He⁺ in a spherical cavity with a Robin wall: Temple and Lehmann bounds

In atomic units, H = −½∇² − 2/r acts in the 3D continuum region r < 1.5, with ∂ψ/∂r = −½ψ at r = 1.5. Enclose E, the lowest level with ℓ = 3. Levels are counted within that sector.

Bounds, including intermediate ones, are rounded outwards (lower ones down, upper ones up). Gaps and percentages come from the printed numbers.

If E < ρ ≤ E₂, the second level, then (H − E)(H − ρ) ≥ 0. That gives Temple's E ≥ ⟨H⟩ − variance/(ρ − ⟨H⟩) whenever ⟨H⟩ < ρ. A polynomial with one node whose local energy Hψ/ψ is proved to exceed 14.4 shows that E₂ does too. Rounding down, take ρ = 14.

Put r = 1.5x and write the radial function as r³ f(x). On 0 < x < 1,
  Hf = [−2x f″ − 16f′ − 12f]/(9x).
The measure is x⁸ dx, and f needs f′(1) = −(15/4)f(1). The first three basis functions are
  f₁ = 19 − 15x,  Hf₁ = (4/3)/x + 20
  f₂ = 23x − 19x²,  Hf₂ = −(368/9)/x + 136/3 + (76/3)x
  f₃ = 27x² − 23x³,  Hf₃ = −108 + (352/3)x + (92/3)x²
i, j | ⟨fᵢ, fⱼ⟩ | ⟨fᵢ, Hfⱼ⟩ | ⟨Hfᵢ, Hfⱼ⟩
1, 1 | 353/99 | 79/6 | 3236/63
1, 2 | 719/220 | 18308/1485 | 29884/567
2, 2 | 2597/858 | 4867/405 | 5765264/93555
1, 3 | 2581/858 | 1909/165 | 240106/4455
2, 3 | 1023/364 | 25007/2145 | 924796/13365
3, 3 | 3589/1365 | 34927/3003 | 1602688/19305

Alone, f₁ has ⟨H⟩ = 2607/706 ≈ 3.6926 and variance 0.7700. Subtracting 0.7700/10.31 ≈ 0.0747 gives E ≥ 3.6179.
The 2×2 secular equation 141723ε² − 2691284ε + 7919288 = 0 has roots 3.6405 and 15.350 (rounded up), so E ≤ 3.6405. Lehmann's vector, which maximizes the Temple bound, is near
  f = 9f₁ − 4f₂ = 171 − 227x + 76x²,
  Hf = (1580/9)/x − 4/3 − (304/3)x,
with ⟨H⟩ ≈ 3.6406046 and variance 0.006677. Subtracting 0.006677/10.36 ≈ 0.0006445 gives E ≥ 3.639960.
The 3×3 secular equation ε³ − 51.1896ε² + 652.743ε − 1746.05 ≈ 0 has roots 3.6403, 14.524 and 33.026 (rounded up), so E ≤ 3.6403. Lehmann's vector is near
  f = 6f₁ − f₂ − f₃ = 114 − 113x − 8x² + 23x³,
  Hf = (440/9)/x + 548/3 − (428/3)x − (92/3)x²,
with ⟨H⟩ ≈ 3.640675 and variance 0.005767. Subtracting 0.005767/10.36 ≈ 0.000557 gives E ≥ 3.640118.

More polynomials close the gap, which is given relative to Δ = E₂ − E ≈ 10.9:
functions | Ritz upper | Temple with Ritz's vector | Lehmann lower | gap/Δ | seconds
1 | 3.693 | 3.617 | 3.617 | 0.0070 | 0.002
2 | 3.64048 | 3.63982 | 3.64000 | 4.4e-5 | 0.003
3 | 3.64025 | 3.64007 | 3.64012 | 1.2e-5 | 0.005
4 | 3.640213069 | 3.640213009 | 3.640213012 | 5.2e-9 | 0.005

At ρ = 14, raising the lower bound from 3.64012 to 3.640213012 closes 72% of the 3-function gap.

The sector's lowest level of H + gr² is concave in g, with slope ⟨r²⟩. Local-energy bounds put it above 3.80022 at g = 0.1, above 3.47988 at g = −0.1 and below 3.64022 at g = 0. The two chords give 1.6000 ≤ ⟨r²⟩ ≤ 1.6034.